Casimir bounds for a Heisenberg magnet in a field on an infinite decorated chain of three sites per cell

Site i has spin sᵢ and spin vector Sᵢ (ħ = 1). H is the sum of h over all shifts of the site numbers by multiples of 3. Enclose the ground-state energy per cell, e₀, for
  (a) h = S₁·S₂ + S₁·S₄ + S₂·S₃ + S₂·S₄ + S₂·S₆ + S₃·S₆ − 3(S₁ᶻ + S₂ᶻ + S₃ᶻ), with all spins 1
  (b) h = S₁·S₂ + S₁·S₄ + S₂·S₃ + S₂·S₄ + S₂·S₆ + S₃·S₆ − 6(S₁ᶻ + S₂ᶻ + S₃ᶻ), with all spins 3/2

(a) Giving each term its own lowest eigenvalue, e₀ ≥ −21. Larger blocks can do better, and the addition of angular momenta solves some of them. Translates of a term count as the same term.

If the spins of two groups of sites add up to p ≥ q, the scalar product of their spin vectors is at least −q(p + 1). Two groups of sites whose spins add up to p and q have, at total spin S, a scalar product of at least [S(S+1) − p(p+1) − q(q+1)]/2. When a block's field μ equals one of its allowed values of S, S(S+1)/2 − μS is least there. Allowing single bonds to take shares of the field, write h as the sum of the left sides in
  S₄·S₁ − (S₁ + S₄)ᶻ ≥ (2 − 2·2)/2 − 1 = −2
  S₄·S₂ − (S₂ + S₄)ᶻ ≥ −2
  S₁·S₂ ≥ −1·2 = −2
  S₂·S₃ − (S₂ + S₃)ᶻ ≥ −2
  S₂·S₆ − (S₂ + S₆)ᶻ ≥ −2
  (1/2)S₆·S₃ ≥ −(1/2)·1·2 = −1
  (1/2)[S₆·S₃ − (S₃ + S₆)ᶻ] ≥ (1/2)[(2 − 2·2)/2 − 1] = −1
The shared terms add up: −1·2 − 1 = −3 for S₁ᶻ; −1 − 1 − 1 = −3 for S₂ᶻ; −1 − 1 − (1/2)·2 = −3 for S₃ᶻ; 1/2 + 1/2 = 1 for S₃·S₆. So e₀ ≥ −12.

Allowing stars (a site with some of its neighbours), write h as the sum of the left sides in
  (3/4)[S₄·S₁ − (S₁ + S₄)ᶻ] ≥ (3/4)[(2 − 2·2)/2 − 1] = −3/2
  (3/4)[S₄·S₂ − (S₂ + S₄)ᶻ] ≥ −3/2
  (3/4)[S₁·S₂ − (S₁ + S₂)ᶻ] ≥ −3/2
  (3/4)[S₂·S₃ − (S₂ + S₃)ᶻ] ≥ −3/2
  (3/4)[S₂·S₆ − (S₂ + S₆)ᶻ] ≥ −3/2
  (3/4)[S₆·S₃ − (S₃ + S₆)ᶻ] ≥ −3/2
  (1/8)S₄·(S₁ + S₂ + S₅ + S₇) ≥ −(1/8)·1·5 = −5/8
  (1/8)S₂·(S₁ + S₃ + S₄ + S₆) ≥ −5/8
  (1/8)S₆·(S₂ + S₃ + S₅ + S₉) ≥ −5/8
Here 3/4 + (1/8)·2 = 1 for S₁·S₄, S₃·S₆; −(3/4)·2 − 3/4 − 3/4 = −3 for S₁ᶻ; 3/4 + 1/8 + 1/8 = 1 for S₂·S₄, S₁·S₂, S₂·S₃, S₂·S₆; −3/4 − 3/4 − 3/4 − 3/4 = −3 for S₂ᶻ; −3/4 − 3/4 − (3/4)·2 = −3 for S₃ᶻ. So e₀ ≥ −87/8 = −10.875.

Over all pairs of a group with total spin S, Σ Sᵢ·Sⱼ = [S(S+1) − Σ sᵢ(sᵢ+1)]/2. Allowing fully connected groups, write h as the sum of the left sides in
  (1/2)[S₁·S₂ + S₁·S₄ + S₂·S₄ − (S₁ + S₂ + S₄)ᶻ] ≥ (1/2)[(2 − 3·2)/2 − 1] = −3/2
  (1/2)[S₁·S₂ + S₁·S₄ + S₂·S₄ − 2(S₁ + S₂ + S₄)ᶻ] ≥ (1/2)[(6 − 3·2)/2 − 4] = −2
  (1/2)[S₂·S₃ + S₂·S₆ + S₃·S₆ − (S₂ + S₃ + S₆)ᶻ] ≥ −3/2
  (1/2)[S₂·S₃ + S₂·S₆ + S₃·S₆ − 2(S₂ + S₃ + S₆)ᶻ] ≥ −2
Here 1/2 + 1/2 = 1 for S₁·S₂, S₁·S₄, S₂·S₄, S₂·S₃, S₂·S₆, S₃·S₆; −(1/2)·2 − (1/2)·4 = −3 for S₁ᶻ, S₃ᶻ; −1/2 − (1/2)·2 − 1/2 − (1/2)·2 = −3 for S₂ᶻ. So e₀ ≥ −7. Allowing bipartite blocks (two groups with every bond between them) gains nothing.

For an upper bound, take the state, repeated every six sites, with
  S₇ + S₉ (spin 2) and S₅ + S₈ (spin 2) coupled to spin 0, with scalar product −6
  S₄ᶻ = S₆ᶻ = 1
In a group of sites at its largest spin p, Sᵢ acts as sᵢ/p times the group's spin, and an inner bond gives sᵢsⱼ. A bond between separate factors of the state gives ⟨Sᵢᶻ⟩⟨Sⱼᶻ⟩. Two cells give e₀ ≤ [−3/2 − 3/2 − 3/2 − 3/2 − 3·2]/2 = −6.

Hence −7 ≤ e₀ ≤ −6, a gap of 17% of the trial energy's depth below the spectrum's mean (at 0).

(b) Term by term, e₀ ≥ −99/2.

Allowing single bonds to take shares of the field, write h as the sum of the left sides in
  S₄·S₁ − 2(S₁ + S₄)ᶻ ≥ (6 − 2·(15/4))/2 − 4 = −19/4
  S₄·S₂ − (S₂ + S₄)ᶻ ≥ (2 − 2·(15/4))/2 − 1 = −15/4
  S₁·S₂ − (S₁ + S₂)ᶻ ≥ −15/4
  S₂·S₃ − 2(S₂ + S₃)ᶻ ≥ −19/4
  S₂·S₆ − 2(S₂ + S₆)ᶻ ≥ −19/4
  S₆·S₃ − (S₃ + S₆)ᶻ ≥ −15/4
Here −1·4 − 1 − 1 = −6 for S₁ᶻ; −1 − 1 − 1·2 − 1·2 = −6 for S₂ᶻ; −1·2 − 1·2 − 1·2 = −6 for S₃ᶻ. So e₀ ≥ −51/2 = −25.5.

Allowing stars, write h as the sum of the left sides in
  (3/4)[S₄·S₁ − 2(S₁ + S₄)ᶻ] ≥ (3/4)[(6 − 2·(15/4))/2 − 4] = −57/16
  (3/4)[S₄·S₂ − 2(S₂ + S₄)ᶻ] ≥ −57/16
  (3/4)[S₁·S₂ − 2(S₁ + S₂)ᶻ] ≥ −57/16
  (3/4)[S₂·S₃ − 2(S₂ + S₃)ᶻ] ≥ −57/16
  (3/4)[S₂·S₆ − 2(S₂ + S₆)ᶻ] ≥ −57/16
  (3/4)[S₆·S₃ − 2(S₃ + S₆)ᶻ] ≥ −57/16
  (1/8)S₄·(S₁ + S₂ + S₅ + S₇) ≥ −(1/8)·(3/2)·7 = −21/16
  (1/8)S₂·(S₁ + S₃ + S₄ + S₆) ≥ −21/16
  (1/8)S₆·(S₂ + S₃ + S₅ + S₉) ≥ −21/16
Here 3/4 + (1/8)·2 = 1 for S₁·S₄, S₃·S₆; −(3/4)·4 − (3/4)·2 − (3/4)·2 = −6 for S₁ᶻ; 3/4 + 1/8 + 1/8 = 1 for S₂·S₄, S₁·S₂, S₂·S₃, S₂·S₆; −(3/4)·2 − (3/4)·2 − (3/4)·2 − (3/4)·2 = −6 for S₂ᶻ; −(3/4)·2 − (3/4)·2 − (3/4)·4 = −6 for S₃ᶻ. So e₀ ≥ −405/16 = −25.3125.

Allowing fully connected groups, write h as the sum of the left sides in
  (1/2)[S₁·S₂ + S₁·S₄ + S₂·S₄ − (5/2)(S₁ + S₂ + S₄)ᶻ] ≥ (1/2)[(35/4 − 3·(15/4))/2 − 25/4] = −15/4
  (1/2)[S₁·S₂ + S₁·S₄ + S₂·S₄ − (7/2)(S₁ + S₂ + S₄)ᶻ] ≥ (1/2)[(63/4 − 3·(15/4))/2 − 49/4] = −5
  (1/2)[S₂·S₃ + S₂·S₆ + S₃·S₆ − (5/2)(S₂ + S₃ + S₆)ᶻ] ≥ −15/4
  (1/2)[S₂·S₃ + S₂·S₆ + S₃·S₆ − (7/2)(S₂ + S₃ + S₆)ᶻ] ≥ −5
Here 1/2 + 1/2 = 1 for S₁·S₂, S₁·S₄, S₂·S₄, S₂·S₃, S₂·S₆, S₃·S₆; −(1/2)·5 − (1/2)·7 = −6 for S₁ᶻ, S₃ᶻ; −(1/2)·(5/2) − (1/2)·(7/2) − (1/2)·(5/2) − (1/2)·(7/2) = −6 for S₂ᶻ. So e₀ ≥ −35/2 = −17.5. Allowing bipartite blocks gains nothing.

For an upper bound, take the state, repeated every six sites, with
  S₂ + S₅ (spin 3) and S₄ + S₆ (spin 3) coupled to spin 2 up, with scalar product −9 and ⟨S₂ᶻ⟩ = ⟨S₄ᶻ⟩ = ⟨S₅ᶻ⟩ = ⟨S₆ᶻ⟩ = 1/2
  S₁ᶻ = S₃ᶻ = 3/2
The moments follow from a rule: if spins p and q are coupled to total spin S with Sᶻ = S, the first has the mean z component [S(S+1) + p(p+1) − q(q+1)]/(2S + 2). Two cells give e₀ ≤ [(3/2)·(1/2) + (3/2)·(1/2) + (1/2)·(3/2) − 9/4 − 9/4 + (3/2)·(1/2) − 9/4 + (1/2)·(3/2) − 9/4 + (1/2)·(3/2) + (1/2)·(3/2) + (1/2)·(3/2) − 6·5]/2 = −33/2 = −16.5.

Hence −17.5 ≤ e₀ ≤ −16.5, a gap of 6.1% of the trial energy's depth below the spectrum's mean (at 0).